Order of two Bloch levels at Γ in a hexagonal lattice with plane group p6mm

A particle in the infinite continuum has H = −∇² + V, with

V = −0.1 C₁ − 0.1 C₂ + 0.05 C₃
C₁ = cos x + cos y + cos(x − y)
C₂ = cos(2x − y) + cos(x − 2y) + cos(x + y)
C₃ = cos(4x − 3y) + cos(4x − y) + cos(3x − 4y) + cos(3x + y) + cos(x − 4y) + cos(x + 3y)

The coordinates are the phases bᵢ·r of the cell's reciprocal basis, so ∇² = ∂x² + ∂x∂y + ∂y², with energies in units of ħ²b₁²/2m. Reciprocal vectors G = (h, j) have integer entries, and |G|² = h² + hj + j².

At Bloch vector k = (0, 0), sector A is even under (x, y) → (−x + y, y), and odd under (−x, −x + y). Sector B is even under (x − y, −y), and odd under (−x + y, y). Bound their lowest levels, E_A and E_B, and Δ = E_B − E_A.

Bounds are rounded outwards (lower ones down, upper ones up). Percentages and bounds on Δ come from the printed numbers.

Term by term V ≥ −(0.1×3 + 0.1×3 + 0.05×6) = −0.9, and subdividing the cell proves V ≥ v = −0.493.

Sector A has symmetrized waves of kinetic energy 1, 4, 7, …, of which 13 are needed.

function | kinetic energy t | mean square
f₁ = sin x − sin y − sin(x − y) | 1 | 3/2
f₂ = sin 2x − sin 2y − sin(2x − 2y) | 4 | 3/2
f₃ = sin(3x − 2y) − sin(3x − y) + sin(2x − 3y) − sin(2x + y) − sin(x − 3y) + sin(x + 2y) | 7 | 3
f₄ = sin 3x − sin 3y − sin(3x − 3y) | 9 | 3/2
f₅ = sin(4x − 3y) − sin(4x − y) + sin(3x − 4y) − sin(3x + y) − sin(x − 4y) + sin(x + 3y) | 13 | 3
f₆ = sin 4x − sin 4y − sin(4x − 4y) | 16 | 3/2
f₇ = sin(5x − 3y) − sin(5x − 2y) + sin(3x − 5y) − sin(3x + 2y) − sin(2x − 5y) + sin(2x + 3y) | 19 | 3
f₈ = sin(5x − 4y) − sin(5x − y) + sin(4x − 5y) − sin(4x + y) − sin(x − 5y) + sin(x + 4y) | 21 | 3
f₉ = sin(6x − 4y) − sin(6x − 2y) + sin(4x − 6y) − sin(4x + 2y) − sin(2x − 6y) + sin(2x + 4y) | 28 | 3
f₁₀ = sin(6x − 5y) − sin(6x − y) + sin(5x − 6y) − sin(5x + y) − sin(x − 6y) + sin(x + 5y) | 31 | 3
f₁₁ = sin 6x − sin 6y − sin(6x − 6y) | 36 | 3/2
f₁₂ = sin(7x − 4y) − sin(7x − 3y) + sin(4x − 7y) − sin(4x + 3y) − sin(3x − 7y) + sin(3x + 4y) | 37 | 3
f₁₃ = sin(7x − 5y) − sin(7x − 2y) + sin(5x − 7y) − sin(5x + 2y) − sin(2x − 7y) + sin(2x + 5y) | 39 | 3

C₁f₁ = −f₁ + (1/2) f₂
C₂f₁ = f₁ − f₂ − (1/2) f₃
C₃f₁ = (1/2) f₃ + f₄ − f₆ + (1/2) f₇ − (1/2) f₈
Vf₁ = 0.05 f₂ + 0.075 f₃ + 0.05 f₄ − 0.05 f₆ + 0.025 f₇ − 0.025 f₈
C₁f₃ = −f₂ − (1/2) f₃ − f₄ + (1/2) f₅
C₂f₃ = −f₁ + f₂ + (1/2) f₃ − (1/2) f₅ − f₆ + (1/2) f₇
C₃f₃ = f₁ − f₂ + f₄ − (1/2) f₇ − (1/2) f₈ + (1/2) f₉ − (1/2) f₁₀ − f₁₁ − (1/2) f₁₂ + (1/2) f₁₃
Vf₃ = 0.15 f₁ − 0.05 f₂ + 0.15 f₄ + 0.1 f₆ − 0.075 f₇ − 0.025 f₈ + 0.025 f₉ − 0.025 f₁₀ − 0.05 f₁₁ − 0.025 f₁₂ + 0.025 f₁₃

So f₁ has energy θ = 1, and squared couplings (after normalization) w₂ = 0.05² = 0.0025, w₃ = 0.075²×2 = 0.01125, w₄ = 0.05² = 0.0025, w₆ = 0.05² = 0.0025, w₇ = 0.025²×2 = 0.00125 and w₈ = 0.025²×2 = 0.00125. Orthogonal to f₁ and f₃, H ≥ t + v ≥ 4 − 0.493 = 3.507. So E = 0.9964 is a lower bound if the Schur complement of H − E on f₁ and f₃ is nonnegative. Each other function lowers that by at most the product of its couplings over t + v − E, which leaves 3/2 × [[a, b], [b, c]], with
a = 0.0036 − 0.0025/2.5106 − 0.0025/7.5106 − 0.0025/14.5106 − 0.00125/17.5106 − 0.00125/19.5106 ≥ 0.00196
c = 12.0072 − 0.0025/2.5106 − 0.0225/7.5106 − 0.01/14.5106 − 0.01125/17.5106 − 0.00125/19.5106 − 0.00125/26.5106 − 0.00125/29.5106 − 0.0025/34.5106 − 0.00125/35.5106 − 0.00125/37.5106 ≥ 12.00158
|b| = |0.15 + 0.0025/2.5106 − 0.0075/7.5106 + 0.005/14.5106 + 0.00375/17.5106 − 0.00125/19.5106| ≤ 0.1505
As a > 0 and ac ≥ b², E_A ≥ 0.9964. From above, f₁ + u f₃ has energy (1 + 0.3 u + 14 u²)/(1 + 2 u²), and u = −0.012 gives E_A ≤ 0.9982.

Sector B starts at t = 1, 3, 3, …, of which 21 are needed.

function | t | mean square
g₁ = sin x + sin(x − y) | 1 | 1
g₂ = sin(2x − y) | 3 | 1/2
g₃ = sin(x − 2y) + sin(x + y) | 3 | 1
g₄ = sin 2x + sin(2x − 2y) | 4 | 1
g₅ = sin(3x − 2y) + sin(3x − y) | 7 | 1
g₆ = sin(2x − 3y) + sin(2x + y) | 7 | 1
g₇ = sin(x − 3y) + sin(x + 2y) | 7 | 1
g₈ = sin 3x + sin(3x − 3y) | 9 | 1
g₉ = sin(4x − 3y) + sin(4x − y) | 13 | 1
g₁₀ = sin(3x − 4y) + sin(3x + y) | 13 | 1
g₁₁ = sin(x − 4y) + sin(x + 3y) | 13 | 1
g₁₂ = sin 4x + sin(4x − 4y) | 16 | 1
g₁₃ = sin(5x − 3y) + sin(5x − 2y) | 19 | 1
g₁₄ = sin(2x − 5y) + sin(2x + 3y) | 19 | 1
g₁₅ = sin(5x − 4y) + sin(5x − y) | 21 | 1
g₁₆ = sin(4x − 5y) + sin(4x + y) | 21 | 1
g₁₇ = sin(x − 5y) + sin(x + 4y) | 21 | 1
g₁₈ = sin(6x − 3y) | 27 | 1/2
g₁₉ = sin(3x − 6y) + sin(3x + 3y) | 27 | 1
g₂₀ = sin(6x − 5y) + sin(6x − y) | 31 | 1
g₂₁ = sin(5x − 6y) + sin(5x + y) | 31 | 1

C₁g₁ = (1/2) g₁ + g₂ + (1/2) g₃ + (1/2) g₄
C₂g₁ = −(1/2) g₁ + (1/2) g₄ + (1/2) g₅ + (1/2) g₆
C₃g₁ = −(1/2) g₅ − (1/2) g₆ − (1/2) g₈ + (1/2) g₁₂ + (1/2) g₁₃ + (1/2) g₁₄ + (1/2) g₁₅ + (1/2) g₁₆
Vg₁ = −0.1 g₂ − 0.05 g₃ − 0.1 g₄ − 0.075 g₅ − 0.075 g₆ − 0.025 g₈ + 0.025 g₁₂ + 0.025 g₁₃ + 0.025 g₁₄ + 0.025 g₁₅ + 0.025 g₁₆
C₁g₄ = (1/2) g₁ + g₂ + (1/2) g₃ + (1/2) g₅ + (1/2) g₆ + (1/2) g₈
C₂g₄ = (1/2) g₁ + (1/2) g₅ + (1/2) g₇ + (1/2) g₉ + (1/2) g₁₀
C₃g₄ = −g₂ − (1/2) g₃ − (1/2) g₆ + (1/2) g₇ + (1/2) g₁₀ − (1/2) g₁₁ + (1/2) g₁₅ + (1/2) g₁₇ + g₁₈ + (1/2) g₁₉ + (1/2) g₂₀ + (1/2) g₂₁
Vg₄ = −0.1 g₁ − 0.15 g₂ − 0.075 g₃ − 0.1 g₅ − 0.075 g₆ − 0.025 g₇ − 0.05 g₈ − 0.05 g₉ − 0.025 g₁₀ − 0.025 g₁₁ + 0.025 g₁₅ + 0.025 g₁₇ + 0.05 g₁₈ + 0.025 g₁₉ + 0.025 g₂₀ + 0.025 g₂₁

Here θ = 1, and w₂ = 0.1²/2 = 0.005, w₃ = 0.05² = 0.0025, w₄ = 0.1² = 0.01, w₅ = 0.075² = 0.005625, w₆ = 0.075² = 0.005625, w₈ = 0.025² = 0.000625, w₁₂ = 0.025² = 0.000625, w₁₃ = 0.025² = 0.000625, w₁₄ = 0.025² = 0.000625, w₁₅ = 0.025² = 0.000625 and w₁₆ = 0.025² = 0.000625. Keeping g₁ and g₄, with E = 0.9887 below 3 − 0.493:
a = 0.0113 − 0.0075/1.5183 − 0.01125/5.5183 − 0.000625/7.5183 − 0.000625/14.5183 − 0.00125/17.5183 − 0.00125/19.5183 ≥ 0.00406
c = 3.0113 − 0.016875/1.5183 − 0.01625/5.5183 − 0.0025/7.5183 − 0.00375/11.5183 − 0.00125/19.5183 − 0.001875/25.5183 − 0.00125/29.5183 ≥ 2.9964
|b| = |−0.1 − 0.01125/1.5183 − 0.013125/5.5183 − 0.00125/7.5183 − 0.000625/19.5183| ≤ 0.10999
As a > 0 and ac ≥ b², E_B ≥ 0.9887. From above, g₁ + u g₄ has energy (1 − 0.2 u + 4 u²)/(1 + u²), and u = 0.033 gives E_B ≤ 0.9967.

So far −0.0095 ≤ Δ ≤ 0.0003, which leaves the order open. Now let P project on a sector's n functions of least kinetic energy, listed above or not. Ritz's upper bound ignores the rest. Schur's lower bound keeps the couplings to them, but lowers V to −0.493 among them. Aronszajn's lowers W = V + 0.493 ≥ 0 to WP(PWP)⁻¹PW, and also bounds the second level, which Temple's inequality needs.

sector | n | Ritz (upper) | Schur | Aronszajn | Temple | (upper − best lower)/splitting | time
A | 1 | 1.0000 | 0.9963 | 0.9963 | 0.9915 | 55% | 6 ms
A | 3 | 0.99728 | 0.99663 | 0.99663 | 0.99472 | 9.7% | 5 ms
A | 7 | 0.996727 | 0.996661 | 0.996662 | 0.996306 | 0.97% | 5 ms
A | 17 | 0.99666322 | 0.99666321 | 0.99666321 | 0.99666319 | 0.00015% | 7 ms
B | 1 | 1.000 | 0.988 | 0.989 | 0.978 | 165% | 5 ms
B | 3 | 0.9962 | 0.9892 | 0.9895 | 0.9822 | 100% | 6 ms
B | 7 | 0.99028 | 0.98996 | 0.98996 | 0.98813 | 4.8% | 5 ms
B | 17 | 0.990043 | 0.989975 | 0.989976 | 0.989369 | 1.0% | 7 ms
B | 39 | 0.98997719 | 0.98997718 | 0.98997718 | 0.98997716 | 0.00015% | 20 ms

Hence −0.00668604 ≤ Δ ≤ −0.00668602, and B is lower. Among all the levels at this k (uncertified), E_A is band 5 and E_B is shared by bands 3 and 4.

First-order perturbation theory gives Δ = 0, missing the splitting. Second order gives 1 − 0.0025/3 − 0.01125/6 − 0.0025/8 − 0.0025/15 − 0.00125/18 − 0.00125/20 ≈ 0.9966806 for A, which is provably too high, by about 0.26% of |Δ|. For B it gives 1 − 0.0075/2 − 0.01/3 − 0.01125/6 − 0.000625/8 − 0.000625/15 − 0.00125/18 − 0.00125/20 ≈ 0.9907899, which is provably too high, by about 12% of |Δ|.

Against E_A ≈ 0.99666321, at n = 7 the Ritz value, 0.99672625, is 0.00006304 too high and the Schur bound, 0.99666178, is 0.00000143 too low. The omitted part of the state has mean kinetic energy 21.01 and mean potential −0.05 (uncertified), where the bound assumes −0.493. Giving every omitted function the least of their kinetic energies, 21, makes the Schur bound 0.99666171, which changes its error by under 5%. Using the floor −0.9 instead makes the Schur bound 0.99666041, which multiplies its error by 2.0.